Weighted clusters for the mixed-field Ising antiferromagnet on the stacked honeycomb lattice, J = (0.2, 1), g = 2.5, h = 0.5

Spins 1/2 with Pauli matrices X, Y, Z sit on the infinite stacked honeycomb lattice (identical layers directly above each other). Its 3D cell has two sites (A1, A2), and A2(−1,0,0) is A2 shifted by (−1,0,0) cells. Each cell's five bonds form two symmetry classes:
class 1, J₁ = 0.2: A1–A2, A1–A2(−1,0,0), A1–A2(0,−1,0) (in a layer, making sheets)
class 2, J₂ = 1: A1–A1(0,0,1), A2–A2(0,0,1) (between layers, making chains)
H = Σ J ZᵢZⱼ − h Σ Xᵢ − g Σ Zᵢ counts each bond once, with g = 2.5 and h = 0.5. Bound the ground-state energy per site, e.

Bounds are rounded outwards (lower ones down, upper ones up). Unless stated otherwise, gaps and percentages come from the printed numbers.

Let z₁, z₂ be the means of ⟨ZZ⟩ over each class, x that of ⟨X⟩ over the sites and m that of ⟨Z⟩ over the sites. Then e = 0.3 z₁ + z₂ − 0.5 x − 2.5 m. A site's X term anticommutes with its half of its bonds plus its Z term, of norm 3.8. Their squares add, so e ≥ −√(0.5² + 3.8²) ≥ −3.8328.

Any state bounds e from above. These repeat a unit along the given cell vectors, perhaps with commuting or disjoint gates on top, so that interval arithmetic can evaluate them on the infinite lattice.
optimized unit | repeated by | e ≤
four unentangled spins | (1,0,0) (0,1,0) (0,0,2) | −1.5262
four spins with 10 commuting gates exp(−iθSᶻSᶻ), one a bond, in local axes | (1,0,0) (0,1,0) (0,0,2) | −1.5337
two 10-site clusters | (2,−1,−2) (1,0,2) (1,−2,0) | −1.5341
two 10-site clusters joined by three 4-site gates | (2,−1,−2) (1,0,2) (1,−2,0) | −1.5358

For Anderson's cluster bound, spread one cell's total couplings, 0.6 for z₁, 2 for z₂, −1 for x and −5 for m, over the matching terms in a cluster, to make an operator W. Averaged over its symmetry copies, ⟨W⟩ = 2e in the ground state, so e ≥ λ/2 for its lowest eigenvalue λ. The weights can be tuned, and other terms added with weights that cancel over equivalent places, since neither changes that average. These are six of 41 clusters tried with tuned weights, each the best trade-off of bound and simplicity in its size range, except IV, picked as a weaker contrast:
I, A1 with four of its five neighbours: A1, A2(−1,0,0), A2(0,−1,0), A1(0,0,1), A1(0,0,−1)
II, A1 with its five neighbours: A1, A1(0,0,1), A1(0,0,−1), A2, A2(−1,0,0), A2(0,−1,0)
III, A1 with its five neighbours and two further sites: A1, A1(0,0,1), A1(0,0,−1), A1(0,0,2), A1(0,0,−2), A2, A2(−1,0,0), A2(0,−1,0)
IV, a class-2 bond with six of its eight neighbours: A1, A1(0,0,1), A2, A2(−1,0,0), A2(0,−1,0), A2(0,0,1), A2(−1,0,1), A2(0,−1,1)
V, a class-2 bond with its eight neighbours: A1, A1(0,0,1), A1(0,0,−1), A1(0,0,2), A2, A2(−1,0,0), A2(0,−1,0), A2(0,0,1), A2(−1,0,1), A2(0,−1,1)
VI, a class-2 bond with its eight neighbours and two further sites: A1, A1(0,0,1), A1(0,0,−1), A1(0,0,2), A1(0,0,−2), A1(0,0,3), A2, A2(−1,0,0), A2(0,−1,0), A2(0,0,1), A2(−1,0,1), A2(0,−1,1)

The table has certified lower bounds on e, with the number of free weights in brackets. The gap is from a row's best bound to the best trial state's energy, relative to that energy's magnitude, 1.5358.
cluster | sites | bonds by class | equal weights | tuned weights | added pair terms | added three-site terms | gap | seconds
I | 5 | 2+2 | −2.8317 | −1.5650 (4) | −1.5643 (7) | none free | 1.9% | <0.1
II | 6 | 3+2 | −2.9983 | −1.5609 (4) | −1.5599 (7) | none free | 1.6% | 0.2
III | 8 | 3+4 | −2.2563 | −1.5543 (7) | −1.5529 (21) | −1.5527 (49) | 1.1% | 0.9
IV | 8 | 6+4 | −1.6036 | −1.5680 (3) | −1.5679 (8) | −1.5677 (22) | 2.1% | 0.4
V | 10 | 6+6 | −1.8101 | −1.5513 (6) | −1.5487 (22) | −1.5482 (82) | 0.81% | 27
VI | 12 | 6+8 | −1.7885 | −1.5489 (9) | −1.5470 (46) | not run | 0.73% | 14
On VI, tuned weights close 95% of the gap from −1.7885 and added pair terms 0.75%. The 6 sites of II beat the 8 of IV by 0.0078.

Number the sites of III from 1 to 8. Each row's terms share its weight evenly.
for | terms | equal weight | mean in a ground state of that W | tuned weight
z₁ | 1–6, 1–7, 1–8 | 0.6 | −0.979 | 0.6
z₂ | 1–2, 1–3 | 1 | −0.974 | 1.6
z₂ | 2–4, 3–5 | 1 | 0.702 | 0.4
x | 1 | −0.125 | 0.135 | −0.554
x | 2, 3 | −0.25 | 0.180 | −0.336
x | 4, 5 | −0.25 | 0.694 | −0.019
x | 6, 7, 8 | −0.375 | 0.150 | −0.091
m | 1 | −0.625 | −0.990 | −2.203
m | 2, 3 | −1.25 | 0.983 | −1.923
m | 4, 5 | −1.25 | 0.719 | −0.354
m | 6, 7, 8 | −1.875 | 0.989 | −0.52
Equal weights let m be −0.990 on site 1 but 0.989 on the equivalent site 6. Tuning gives these two terms the weights −2.2 and −0.17, and both means become 0.512 in a mixture of the tuned W's lowest states. With these rounded weights, interval Cholesky factorization proves W ≥ −3.1086, so e ≥ −1.5543.

That optimum still tells apart operators that the lattice makes equivalent. Added terms equalize the sets (a), (b) and (c) in turn, each the best of up to four tried, using five of the 14 further free weights.
set | added terms | mean just before its turn | weight
(a) | X₁Z₂, X₁Z₃ | 0.554 | −0.042
(a) | Z₁X₂, Z₁X₃ | 0.561 | 0.156
(a) | X₂Z₄, X₃Z₅ | 0.553 | −0.123
(a) | Z₂X₄, Z₃X₅ | 0.571 | 0.009
(b) | Z₁Z₄, Z₁Z₅ | 0.426 | −0.025
(b) | Z₂Z₃ | 0.471 | 0.025
(c) | X₂Z₆, X₂Z₇, X₂Z₈, X₃Z₆, X₃Z₇, X₃Z₈ | 0.205 | −0.118
(c) | Z₂X₆, Z₃X₆, Z₂X₇, Z₃X₇, Z₂X₈, Z₃X₈ | 0.216 | 0.118
The eleven earlier weights are now 0.6, 1.957, 0.043, −0.567, −0.243, −0.027, −0.163, −2.599, −2.027, 0.021, −0.395. With this rounding, W ≥ −3.1065, so e ≥ −1.5533, a gain of 0.001. With unrounded weights, the three steps bring 32.6%, 36.9% and 30.5% of the gain. The table's −1.5529 comes from a separate certificate, with all 21 free weights tuned to seven decimals.

The best lower bound is the table's entry for VI with added pair terms, whose certificate isn't printed. So −1.5470 ≤ e ≤ −1.5358, which is 0.0096 to 0.0208 below the unentangled state's −1.5262. Diagonalizing 16 sites with periods (1,0,2) (1,0,−2) (1,−2,0) gives an uncertified −1.5446.
uncertified mean | optimum of cluster VI | best trial state | difference × coefficient in e
z₁ | 0.1018 | 0.0245 | −0.0232
z₂ | 0.0673 | −0.0146 | −0.0819
x | 0.6670 | 0.6332 | 0.0169
m | 0.5245 | 0.4848 | 0.0993
The last column adds up to 0.0111, which differs from cluster VI's gap of 0.0112 owing to rounding.

Retuning cluster V, without added terms, at other values of g gives these bounds, beside its uncertified means:
g | e ≥ | z₁ | z₂ | x | m
1 | −1.3566 | −0.94 | −0.94 | 0.23 | 0.02
1.5 | −1.3712 | −0.89 | −0.90 | 0.28 | 0.04
2 | −1.4088 | −0.73 | −0.73 | 0.41 | 0.13
3 | −1.8921 | 0.61 | 0.60 | 0.58 | 0.80
3.5 | −2.3200 | 0.81 | 0.81 | 0.43 | 0.90
4.5 | −3.2639 | 0.94 | 0.94 | 0.25 | 0.97
Used as a trial state at another g, the original ground state has energy e + (−m)(g − 2.5), which can't be below that row's bound. Since e ≤ −1.5358, g = 3 gives m ≤ (−1.8921 + 1.5358)/(−0.5) ≤ 0.713 and g = 2 gives m ≥ (−1.4088 + 1.5358)/0.5 ≥ 0.254.